Density-matrix bounds for NClN⁺ as the N1–Cl bond stretches, (10e, 9o)

The model geometry is linear, with these bond lengths in Å: each N–Cl 1.46. From there N1–Cl is set to r = 1.2, 1.46, 1.8, 2.1, 2.5, 2.9 and 3.7 Å, the pieces moving rigidly. At each point H is the Coulomb Hamiltonian of 10 electrons in the 9 natural orbitals of a ¹A₁ CASSCF/cc-pVDZ solution, with 10 inner orbitals (8 a₁, 1 b₁, 1 b₂) kept full. This finite model is defined by its integrals in double precision, and its lower bounds say nothing about the continuum.

Orbitals at 1.46 Å (C2v labels; main atomic weights):
1 (b₁), 2 (b₂): π(N–Cl); Cl 3p 74%, N 2p 25%
3 (a₁): σ(N–Cl); N 2p 64%, Cl 3p 24%
4 (b₁), 5 (b₂): nonbonding π; N 2p 96%
6 (b₁), 7 (b₂): π*(N–Cl); N 2p 75%, Cl 3p 25%
8 (a₁): σ*(N–Cl); N 2p 68%, Cl 3s 24%
9 (a₁): σ*(N–Cl); Cl 3p 38%, N 2p 34%, non-valence 13%

E(r) is H's lowest singlet eigenvalue, in millihartree (mEh) from −567.566 hartree. The correlation energy will mean its depth below the restricted Hartree–Fock solution of H that is reached from Φ, the closed-shell determinant of these orbitals with most weight in that state. How do the lower bounds hold up along this path, and do MP2 or coupled cluster fall below them?

Energy bounds are rounded outwards (lower ones down, upper ones up), and MP2, CCSD and CCSD(T) energies towards E. The bounds' gaps, and the percentages that follow, come from the printed numbers.

⟨H⟩ is linear in the one- and two-electron density matrices (the moments), so its minimum under conditions that every state obeys is a lower bound, here certified in interval arithmetic. The minimizing moments are called the optimum. With annihilators a, occupations n = a†a and their total N, ⟨B†B⟩ ≥ 0 for any linear combination B of monomials aa (D), a†a† (Q) or a†a (G). For aaa (T1) or a†aa (T2), the three-electron terms cancel in ⟨B†B + BB†⟩ ≥ 0. The moments are spin-invariant, and obey the sum rules ⟨X(N − 10)⟩ = ⟨XS_z⟩ = 0 for X = 1 or a†a.

Full CI gives the trial state Ψ (¹A₁), which is numerically exact, so the gaps below are the lower bounds' own slack.
r | natural occupations | weight of Φ | correlation energy | E ≤
1.2 Å | 1.99 1.99 1.94 1.91 1.91 0.11 0.11 0.06 0.01 | 0.87 | 193 | −105.281
1.46 Å | 1.98 1.98 1.92 1.84 1.84 0.18 0.18 0.08 0.01 | 0.81 | 260 | −267.37
1.8 Å | 1.98 1.98 1.89 1.68 1.68 0.33 0.33 0.12 0.02 | 0.67 | 275 | −259.68
2.1 Å | 1.96 1.96 1.86 1.50 1.50 0.43 0.43 0.32 0.02 | 0.52 | 270 | −238.89
2.5 Å | 1.98 1.97 1.92 1.21 1.16 0.86 0.79 0.08 0.03 | 0.32 | 303 | −248.30
2.9 Å | 1.98 1.97 1.92 1.26 1.07 0.95 0.74 0.08 0.03 | 0.30 | 320 | −255.17
3.7 Å | 1.98 1.97 1.92 1.15 1.03 0.99 0.85 0.08 0.03 | 0.15 | 332 | −254.37

Lower bounds, with each gap as a share of the correlation energy:
r | DQ | DQG | DQG+T1 | DQG+T1+T2
1.2 Å | −1513 (729%) | −129.0 (12%) | −120.07 (7.7%) | −107.036 (0.91%)
1.46 Å | −2129 (716%) | −297.1 (11%) | −286.49 (7.4%) | −270.65 (1.3%)
1.8 Å | −2504 (816%) | −301.1 (15%) | −286.4 (9.7%) | −267.35 (2.8%)
2.1 Å | −2683 (905%) | −292.3 (20%) | −273.0 (13%) | −256.00 (6.3%)
2.5 Å | −2847 (858%) | −281.2 (11%) | −264.32 (5.3%) | −254.87 (2.2%)
2.9 Å | −2953 (843%) | −285.3 (9.4%) | −270.08 (4.7%) | −263.24 (2.5%)
3.7 Å | −3100 (857%) | −289.4 (11%) | −274.18 (6.0%) | −268.60 (4.3%)
mean seconds | 0.08 | 0.2 | 0.4 | 3.0

Next is the DQG optimum, uncertified. An eigenvalue is the least value of a condition's mean square over B with coefficients of norm 1 (– if above −10⁻⁵). At 1.8 Å, 2.1 Å, 2.5 Å, 2.9 Å and 3.7 Å another singlet is so close that the optimum may resemble a mixture of states.
r | DQG gap | largest difference from Ψ's occupations | T1 eigenvalue | T2 eigenvalue | gap closed by T1
1.2 Å | 23.719 | 0.028 | −0.013 | −0.017 | 38%
1.46 Å | 29.73 | 0.042 | −0.016 | −0.023 | 36%
1.8 Å | 41.42 | 0.099 | −0.024 | −0.040 | 35%
2.1 Å | 53.41 | 0.20 | −0.047 | −0.062 | 36%
2.5 Å | 32.9 | 0.31 | −0.075 | −0.10 | 51%
2.9 Å | 30.13 | 0.31 | −0.13 | −0.13 | 51%
3.7 Å | 35.03 | 0.35 | −0.15 | −0.19 | 43%

At 1.46 Å, Ψ has the leading weights |222220000⟩ 0.805, |222111100⟩ 0.035, |222022000⟩ 0.035 (digits are occupations of that point's natural orbitals, in order). The DQG optimum violates T1, for example on orbitals 4, 5 [nonbonding π] and 6, 7 [π*(N–Cl)]. Take B₁ = a₇↑a₅↓a₄↑ and B₂ = a₆↑a₄↓a₄↑ (braces are anticommutators).
rounded mean of | Ψ | DQG
{B₁†, B₁} = n₄↑n₅↓n₇↑ + (1−n₄↑)(1−n₅↓)(1−n₇↑) = 1 − n₄↑ − n₅↓ − n₇↑ + n₄↑n₅↓ + n₄↑n₇↑ + n₅↓n₇↑ | 0.043 | 0.034
{B₂†, B₂} = n₄↑n₄↓n₆↑ + (1−n₄↑)(1−n₄↓)(1−n₆↑) | 0.009 | 0.001
{B₁†, B₂} = [n₄↑ + (1−n₄↑)]a†₅↓a†₇↑a₆↑a₄↓ = a†₅↓a†₇↑a₆↑a₄↓ | −0.005 | −0.015
In the last column the cross term's size exceeds the Cauchy–Schwarz limit √(0.034×0.001) = 0.006. For B = B₁ + 2B₂, ⟨B†B + BB†⟩ = 0.034 + 4×0.001 − 4×0.015 = −0.022, against 0.059 in Ψ. Alone, this 2×2 block gains next to nothing.

That optimum also violates T2, for example on orbitals 4, 5 [nonbonding π] and 6, 7 [π*(N–Cl)]. Take B₁ = a†₇↓a₇↑a₄↑ and B₂ = a†₆↓a₇↑a₅↑.
rounded mean of | Ψ | DQG
{B₁†, B₁} = n₄↑n₇↑(1−n₇↓) + (1−n₄↑)(1−n₇↑)n₇↓ = n₇↓ + n₄↑n₇↑ − n₄↑n₇↓ − n₇↑n₇↓ | 0.0409 | 0.0355
{B₂†, B₂} = n₅↑(1−n₆↓)n₇↑ + (1−n₅↑)n₆↓(1−n₇↑) | 0.0073 | 0.0018
{B₁†, B₂} = −[n₇↑ + (1−n₇↑)]a†₄↑a†₆↓a₇↓a₅↑ = −a†₄↑a†₆↓a₇↓a₅↑ | 0.0053 | 0.0148
In the last column the cross term's size exceeds the Cauchy–Schwarz limit √(0.0355×0.0018) = 0.0080. For B = B₁ − 2B₂, ⟨B†B + BB†⟩ = 0.0355 + 4×0.0018 − 4×0.0148 = −0.0165, against 0.0489 in Ψ. Alone, this 2×2 block gains next to nothing.

At 2.1 Å, where the DQG gap is largest in mEh, Ψ has the leading weights |222220000⟩ 0.520, |222200200⟩ 0.073, |222022000⟩ 0.073. The DQG optimum violates T2, for example on orbitals 3 [σ(N–Cl)], 4 [mixed π], 6 [π*(N–Cl)], 8 [σ on N1] and 9 [σ*(N2–Cl)]. Take B₁ = a†₆↑a₉↑a₈↑ and B₂ = a†₄↑a₉↑a₃↑.
rounded mean of | Ψ | DQG
{B₁†, B₁} = (1−n₆↑)n₈↑n₉↑ + n₆↑(1−n₈↑)(1−n₉↑) = n₆↑ − n₆↑n₈↑ − n₆↑n₉↑ + n₈↑n₉↑ | 0.169 | 0.164
{B₂†, B₂} = n₃↑(1−n₄↑)n₉↑ + (1−n₃↑)n₄↑(1−n₉↑) | 0.038 | 0.014
{B₁†, B₂} = [n₉↑ + (1−n₉↑)]a†₄↑a†₈↑a₆↑a₃↑ = a†₄↑a†₈↑a₆↑a₃↑ | 0.042 | 0.063
In the last column the cross term's size exceeds the Cauchy–Schwarz limit √(0.164×0.014) = 0.048. For B = B₁ − 2B₂, ⟨B†B + BB†⟩ = 0.164 + 4×0.014 − 4×0.063 = −0.032, against 0.153 in Ψ. Alone, this 2×2 block gives E ≥ −292.0, closing 0.6% of the gap.

That optimum also violates T1, for example on orbitals 4 [mixed π], 6 [π*(N–Cl)] and 8 [σ on N1]. Take B₁ = a₈↓a₈↑a₆↑ and B₂ = a₆↑a₄↓a₄↑.
rounded mean of | Ψ | DQG
{B₁†, B₁} = n₆↑n₈↑n₈↓ + (1−n₆↑)(1−n₈↑)(1−n₈↓) = 1 − n₆↑ − n₈↑ − n₈↓ + n₆↑n₈↑ + n₆↑n₈↓ + n₈↑n₈↓ | 0.676 | 0.524
{B₂†, B₂} = n₄↑n₄↓n₆↑ + (1−n₄↑)(1−n₄↓)(1−n₆↑) | 0.059 | 0.014
{B₁†, B₂} = [n₆↑ + (1−n₆↑)]a†₈↑a†₈↓a₄↓a₄↑ = a†₈↑a†₈↓a₄↓a₄↑ | −0.165 | −0.133
In the last column the cross term's size exceeds the Cauchy–Schwarz limit √(0.524×0.014) = 0.086. For B = B₁ + 3B₂, ⟨B†B + BB†⟩ = 0.524 + 9×0.014 − 6×0.133 = −0.148, against 0.217 in Ψ. Alone, this 2×2 block gains next to nothing.

At 3.7 Å, Ψ has the leading weights |222211000⟩ 0.242, |222011200⟩ 0.178, |222220000⟩ 0.149. The DQG optimum violates T1, for example on orbitals 4 [N1 2pσ], 5 [mixed π], 6 [π on N1] and 7 [N1 2pπ]. Take B₁ = a₇↑a₆↑a₅↓, B₂ = a₇↑a₆↓a₆↑ and B₃ = a₇↑a₄↓a₄↑.
rounded mean of | Ψ | DQG
{B₁†, B₁} = n₅↓n₆↑n₇↑ + (1−n₅↓)(1−n₆↑)(1−n₇↑) = 1 − n₅↓ − n₆↑ − n₇↑ + n₅↓n₆↑ + n₅↓n₇↑ + n₆↑n₇↑ | 0.225 | 0.256
{B₂†, B₂} = n₆↑n₆↓n₇↑ + (1−n₆↑)(1−n₆↓)(1−n₇↑) | 0.270 | 0.222
{B₃†, B₃} = n₄↑n₄↓n₇↑ + (1−n₄↑)(1−n₄↓)(1−n₇↑) | 0.000 | 0.029
{B₁†, B₂} = −[n₆↑n₇↑ − (1−n₆↑)(1−n₇↑)]a†₅↓a₆↓ = (1 − n₆↑ − n₇↑)a†₅↓a₆↓ | 0.244 | 0.204
{B₁†, B₃} = [n₇↑ + (1−n₇↑)]a†₅↓a†₆↑a₄↓a₄↑ = a†₅↓a†₆↑a₄↓a₄↑ | 0.000 | 0.064
{B₂†, B₃} = [n₇↑ + (1−n₇↑)]a†₆↑a†₆↓a₄↓a₄↑ = a†₆↑a†₆↓a₄↓a₄↑ | 0.000 | −0.102
For B = B₁ − B₂ − B₃, the last column gives ⟨B†B + BB†⟩ = 0.256 + 0.222 + 0.029 − 2×0.204 − 2×0.064 − 2×0.102 = −0.233, against 0.007 in Ψ. Alone, this 3×3 block, the better of two tried, gives E ≥ −289.1, closing 0.9% of the gap.

MP2, CCSD (iterated from the CISD amplitudes) and CCSD(T) are floating-point values for the same H, on the restricted Hartree–Fock solution that Φ relaxes to. A value below a lower bound is marked with the first rung that shows it. Unmarked values lie above E.
r | HOMO–LUMO gap (hartree) | MP2 | CCSD | CCSD(T)
1.2 Å | 0.60 | −120.3 < DQG+T1 | −94.7 | −102.3
1.46 Å | 0.48 | −303.4 < DQG | −248.6 | −261.4
1.8 Å | 0.38 | −125.2 | −242.7 | −308.3 < DQG
2.1 Å | 0.29 | −99.5 | −211.2 | −296.4 < DQG
2.5 Å | 0.20 | −131.9 | −227.0 | −282.5 < DQG
2.9 Å | 0.16 | −143.1 | −234.0 | −307.8 < DQG
3.7 Å | 0.12 | −162.9 | −233.1 | −337.6 < DQG
MP2 is below this H's exact energy at 1.2 Å and 1.46 Å, at 1.46 Å by at least −270.65 − (−303.4) = 32.75 mEh (13% of the correlation energy). CCSD(T) is below this H's exact energy at 1.8 Å, 2.1 Å, 2.5 Å, 2.9 Å and 3.7 Å, at 3.7 Å by at least −268.60 − (−337.6) = 69 mEh (21% of the correlation energy).

One point's lower bound and another's upper bound enclose E(3.7 Å) − E(1.46 Å), which the trial energies put at 13.
conditions | at least | at most | width over that
DQG | −289.4 − (−267.37) = −22.03 | −254.37 − (−297.1) = 42.73 | 498%
DQG+T1 | −274.18 − (−267.37) = −6.81 | −254.37 − (−286.49) = 32.12 | 299%
DQG+T1+T2 | −268.60 − (−267.37) = −1.23 | −254.37 − (−270.65) = 16.28 | 135%
Even the last rung cannot show that 1.46 Å is lower than 3.7 Å.